Delsarte–Yudin bounds for 60 particles on the sphere S² with the Gaussian core exp(−12r²)

N = 60 classical particles lie on the unit sphere in ℝ³, and r is the chord between two. The energy E sums exp(−12r²) over all 1770 pairs, and E₀ is its minimum.

Bounds are rounded outwards (lower ones down, upper ones up). Gaps come from the printed bounds.

With t = x·y = 1 − r²/2, a pair has f(t) = exp(24t − 24). The zonal polynomials of S² are P₁ = t, P₂ = (3t² − 1)/2, P₃ = (5t³ − 3t)/2, P₄ = (35t⁴ − 30t² + 3)/8, P₅ = (63t⁵ − 70t³ + 15t)/8, P₆ = (231t⁶ − 315t⁴ + 105t² − 5)/16, … By the addition theorem, each structure factor S_k = 1 + (1/30) Σ_pairs P_k(t) is a sum of squares. For h = Σ c_k P_k,
E = 1800 c₀ − 30 h(1) + Σ_pairs (f − h) + 30 Σ_(k≥1) c_k S_k,
so E₀ ≥ 1800 c₀ − 30 h(1) if h ≤ f and c₁, c₂, … ≥ 0.

Where should h touch f? The uniform moments are ⟨t^j⟩ = 0, 1/3, 0, 1/5, 0, 1/7, 0, 1/9, 0, … If S₁ to S_m vanished, a particle's 59 partners would have Σ t^j = 60⟨t^j⟩ − 1 = −1, 19, −1, 11, −1, 53/7, −1, 17/3, −1, … up to j = m. Rule m, the Gauss or Radau quadrature for these sums, puts w partners at each root t of a polynomial. As f's derivatives are nonnegative, its Hermite interpolant there is an h ≤ f. Each has c_k ≥ 0, and proves E₀ ≥ 30 Σ w f. The last column is the rule's own 1 + Σ w P_(m+1)(t), which no real configuration can make negative. The table skips some m, and its entries are calculated from the unrounded t and w.
m | polynomial | t (w) | f(t) | lower bound | S_(m+1)
1 | 59t + 1 | −0.017 (59) | 2.513×10⁻¹¹ | 4×10⁻⁸ | −28
2 | (t + 1)(29t − 9) | −1 (14.74), 9/29 (44.26) | 1.4×10⁻²¹, 6.482×10⁻⁸ | 8×10⁻⁵ | −31
3 | 28t² + t − 9 | −0.585 (29.45), 0.549 (29.55) | 3.0×10⁻¹⁷, 2.009×10⁻⁵ | 0.01 | −21
4 | (t + 1)(45t² − 16t − 9) | −1 (6.54), −0.303 (30.17), 0.659 (22.3) | 1.4×10⁻²¹, 2.593×10⁻¹⁴, 0.0002793 | 0.1 | −22
5 | 85t³ + 5t² − 49t − 1 | −0.779 (16.32), −0.020 (26.14), 0.741 (16.54) | 2.9×10⁻¹⁹, 2.315×10⁻¹¹, 0.001987 | 0.98 | −17
7 | 77t⁴ + 7t³ − 63t² − 3t + 6 | −0.865 (10.18), −0.356 (19.09), 0.308 (19.14), 0.822 (10.59) | 3.7×10⁻²⁰, 7.3×10⁻¹⁵, 6.113×10⁻⁸, 0.01392 | 4.42 | −14
10 | (t + 1)(231t⁵ − 63t⁴ − 210t³ + 42t² + 35t − 3) | −1 (1.6), −0.811 (9.21), −0.415 (14), 0.081 (15.09), 0.547 (12.29), 0.870 (6.81) | 1.4×10⁻²¹, 1.3×10⁻¹⁹, 1.8×10⁻¹⁵, 2.643×10⁻¹⁰, 1.912×10⁻⁵, 0.04418 | 9.03 | −9.9
12 | (t + 1)(1287t⁶ − 132t⁵ − 1485t⁴ + 120t³ + 405t² − 20t − 15) | −1 (1.12), −0.866 (6.59), −0.575 (10.56), −0.184 (12.56), 0.237 (12.28), 0.612 (9.9), 0.880 (5.97) | 1.4×10⁻²¹, 3.6×10⁻²⁰, 3.8×10⁻¹⁷, 4.579×10⁻¹³, 1.103×10⁻⁸, 8.944×10⁻⁵, 0.05549 | 9.972 | −3.4
13 | degree 7 | −0.960 (3.07), −0.792 (6.94), −0.506 (10.07), −0.137 (11.79), 0.260 (11.65), 0.618 (9.58), 0.880 (5.9) | 3.7×10⁻²¹, 2.1×10⁻¹⁹, 2.0×10⁻¹⁶, 1.426×10⁻¹², 1.914×10⁻⁸, 0.0001053, 0.05646 | 10.032 | 5.0
At m = 14, the rule has a root outside (−1, 1). Rule 13 has S₁₅ = 13, S₁₆ = −4.5, S₁₇ = −3.6, S₁₈ = 1.9, S₁₉ = −1.1.

For an explicit h of degree 5, round the nodes to −0.8, −0.8, 0, 0, 0.7, 0.7 (doubled where h is tangent). Calculated unrounded and shown to 5 decimals (or to one digit where that would give 0), f's divided differences are
order 0: 2×10⁻¹⁹, 2×10⁻¹⁹, 4×10⁻¹¹, 4×10⁻¹¹, 0.00075, 0.00075
order 1: 4×10⁻¹⁸, 5×10⁻¹¹, 9×10⁻¹⁰, 0.00107, 0.01792
order 2: 6×10⁻¹¹, 1×10⁻⁹, 0.00152, 0.02407
order 3: 1×10⁻⁹, 0.00102, 0.03221
order 4: 0.00068, 0.0208
order 5: 0.01341
h = 2×10⁻¹⁹ + (4×10⁻¹⁸)(t + 0.8) + (6×10⁻¹¹)(t + 0.8)² + (1×10⁻⁹)(t + 0.8)²t + 0.00068(t + 0.8)²t² + 0.01341(t + 0.8)²t²(t − 0.7)
= 4×10⁻¹¹ + (9×10⁻¹⁰)t − 0.00558t² − 0.00536t³ + 0.01275t⁴ + 0.01341t⁵
= 0.00069 + 0.00254 P₁ + 0.00357 P₂ + 0.00382 P₃ + 0.00291 P₄ + 0.0017 P₅.
Here f − h = (t + 0.8)²t²(t − 0.7)² f⁽⁶⁾(ξ)/720 ≥ 0, h(1) = 0.01523 and E₀ ≥ 0.7.

Rule 13 violates S₁₆ ≥ 0. Linear programs go further, with h ≤ f proved in interval arithmetic.
degree | k > 13 held at S_k ≈ 0 | nearest shells t (w) with w ≥ 0.01, uncertified | lower bound | next S_k ≤ −0.002 (k ≤ 36) | seconds
16 | 16 | 0.262 (11.55), 0.619 (9.55), 0.88 (5.9) | 10.035 | S₁₇ = −8.0 | 0.07
17 | 16, 17 | 0.272 (11.07), 0.621 (9.45), 0.88 (5.89) | 10.045 | S₁₈ = −7.0 | 0.07
18 | 16, 17, 18 | 0.294 (9.63), 0.623 (9.27), 0.881 (5.87) | 10.056 | S₁₉ = −7.3 | 0.08
19 | 16, 17, 18, 19 | 0.354 (5.83), 0.628 (8.93), 0.881 (5.84) | 10.070 | S₂₀ = −6.3 | 0.08
36 | 16, 17, 18, 19, 20, 21, 22, 23, 27, 31, 32, 33, 34, 35, 36 | 0.558 (5.27), 0.661 (5.07), 0.882 (5.76) | 10.103 | – | 0.2

The best of 1000 numerical descents has, numerically, the point group D3, 10 kinds of site and the Delaunay coordinations 5 (×12), 6 (×48), with t from −1 to 0.899. Its verified energy gives 10.103 ≤ E₀ ≤ 10.298. Relative to the upper bound, the gap is 100% at degree 1, 100% at 2, 100% at 3, 99% at 4, 90% at 5, 57% at 7, 12% at 10, 3.2% at 12, 2.6% at 13, 2.6% at 16, 2.5% at 17, 2.3% at 18, 2.2% at 19 and 1.9% at 36.

Of the remaining gap of 0.195, Σ (f − h) supplies 34.5% (all shares are uncertified, and from unrounded values). Here the trial's pairs are assigned to the relaxed optimum's nearest shell in t, for the first 7 of 15:
r | partners, relaxed | partners, trial | share of gap
0.487 | 5.76 | 5.8 | 32.0%
0.824 | 5.07 | 5.5 | 2.2%
0.941 | 5.27 | 5.1 | 0.2%
1.117 | 0.11 | 1.3 | under 0.1%
1.209 | 8.43 | 7.7 | under 0.1%
1.333 | 4.25 | 3.8 | under 0.1%
1.480 | 1.89 | 2.7 | under 0.1%
The S_k supply 65.5%, with 22.7% from those that the next table leaves out. Forbidding P_k at degree 36 adds the last column to the relative gap. A 0 means zero within the solvers' tolerance.
k | c_k | relaxed S_k | trial S_k | share of gap | loss
1 | 0.0467 | 0 | 0 | 0% | 98%
2 | 0.0707 | 0 | 1.5×10⁻⁶ | under 0.1% | 98%
10 | 0.0178 | 0 | 0.042 | 11.4% | 17%
11 | 0.00914 | 0 | 0.0089 | 1.3% | 8.7%
12 | 0.00376 | 0 | 0.20 | 11.5% | 2.6%
13 | 0.000973 | 0 | 0.80 | 12.0% | 0.32%
14 | 0 | 9.2 | 8.6 | 0% | 0
15 | 0 | 3.0 | 0.87 | 0% | 0
16 | 0.000378 | 0 | 1.1 | 6.6% | 0.35%

No slack term can exceed the gap, so a ground state has every r ≥ 0.18 (by interval bounds on the last f − h; the trial's least is 0.449) and S₁ ≤ 0.195/(30c₁) ≤ 0.14, or |Σx| ≤ 2.9.